The magnetization curve of the spin-1 XXZ J₁–J₂ chain with biquadratic exchange

Each site n ∈ ℤ has a spin Sₙ of length 1 (ħ = 1), and

H = H₀ − h Sᶻ_total, with H₀ = Σₙ [SˣₙSˣₙ₊₁ + SʸₙSʸₙ₊₁ + 1.5 (SᶻₙSᶻₙ₊₁ + SᶻₙSᶻₙ₊₂) + SˣₙSˣₙ₊₂ + SʸₙSʸₙ₊₂ + 0.5 (Sₙ·Sₙ₊₁)²].

Bound M, the ground state's Sᶻ per site, for h ≥ 0.

Bounds on energies, M and h are rounded outwards (lower ones down, upper ones up). Widths come from the printed bounds.

Let e(h) be the ground-state energy per site. At h = 6, the translates of

K = 0.5 (Sˣ₁Sˣ₂ + Sʸ₁Sʸ₂) + 0.5 (Sˣ₂Sˣ₃ + Sʸ₂Sʸ₃) + 0.75 Sᶻ₁Sᶻ₂ + 0.75 Sᶻ₂Sᶻ₃ + Sˣ₁Sˣ₃ + Sʸ₁Sʸ₃ + 1.5 Sᶻ₁Sᶻ₃ + 0.25 (S₁·S₂)² + 0.25 (S₂·S₃)² − 2.5 Sᶻ₁ − Sᶻ₂ − 2.5 Sᶻ₃

add up to H. The lowest sectors of K begin at −2.699 for total Sᶻ = 0 (7 states), −3.238 for 1 (6), −3.25 for 2 (3) and −2.5 for 3 (1). So e(6) ≥ −3.25.

Below, L ≤ e comes in the same way from clusters of up to seven spins, with optimized weights. These are separate certificates, which are not printed, and L(6) = −2.975 improves on the bound from K. A matrix-product state with ⟨H₀⟩ ≤ ε and magnetization m (both rounded safely) gives e ≤ U = ε − hm, rounded up. Reversing all spins shows that M ≥ 0 for h > 0. A ground state at h is a trial state at h′, so (h′ − h)M ≤ U(h) − L(h′), and the best h′ on each side gives the last column. A cluster certificate proves M = 1 for h > 8.251.

h | ε | m | U | L | proved M
0 | −1.1493 | 0 | −1.1493 | −1.304 | within ±0.14
0.75 | −1.1309 | 0.0475 | −1.1665 | −1.313 | 0 to 0.20
1.5 | −1.0697 | 0.1016 | −1.2221 | −1.36 | 0 to 0.26
2.25 | −0.9598 | 0.16 | −1.3198 | −1.46 | 0.007 to 0.34
3 | −0.7106 | 0.2528 | −1.469 | −1.604 | 0.07 to 0.44
3.75 | −0.4649 | 0.3333 | −1.7147 | −1.823 | 0.16 to 0.53
4.5 | 0.2133 | 0.5 | −2.0367 | −2.12 | 0.28 to 0.63
5.25 | 0.7105 | 0.597 | −2.4237 | −2.508 | 0.40 to 0.73
6 | 1.0834 | 0.6666 | −2.9162 | −2.975 | 0.54 to 0.79
6.75 | 1.5993 | 0.75 | −3.4632 | −3.507 | 0.65 to 0.86
7.5 | 2.2756 | 0.8463 | −4.0716 | −4.108 | 0.75 to 0.91
8.25 | 3.50001 | 1 | −4.74999 | −4.75001 | 0.85 to 1
9 | 3.5 | 1 | −5.5 | −5.5 | 1

The trial magnetization rises at every step of this grid until it saturates.

At h = 4.5, the rows 3 and 6 give (−1.604 + 2.0367)/1.5 ≤ M ≤ (−2.0367 + 2.975)/1.5. That interval depends on the cluster as follows.

cluster | L(3) | L(6) | M(4.5) | width, as a part of saturation | time
S₁S₂S₃ | −2.201 | −3.25 | 0 to 0.81 | 81% | 0.06 s
S₁…S₄ | −1.918 | −3.082 | 0.07 to 0.70 | 63% | 0.1 s
S₁…S₅ | −1.707 | −3.023 | 0.21 to 0.66 | 45% | 0.4 s
S₁…S₆ | −1.661 | −3.003 | 0.25 to 0.65 | 40% | 1 s
up to 7 spins | −1.604 | −2.975 | 0.28 to 0.63 | 35% | 4 s

The rounded table can't prove an exactly flat plateau, but it limits how wide one can be. A state of magnetization M has ⟨H₀⟩ ≥ L + hM for every row of the first table. To be a ground state it must lie at or below every trial energy, which is possible only between the fields listed here for chosen values of M.

M | ⟨H₀⟩ ≥ | lowest h | highest h
0 | −1.304 | 0 | (−0.9598 + 1.304)/0.16 ≤ 2.16
1/2 | 0.13 | (0.13 + 0.4649)/(0.5 − 0.3333) ≥ 3.56 | (1.0834 − 0.13)/(0.6666 − 0.5) ≤ 5.73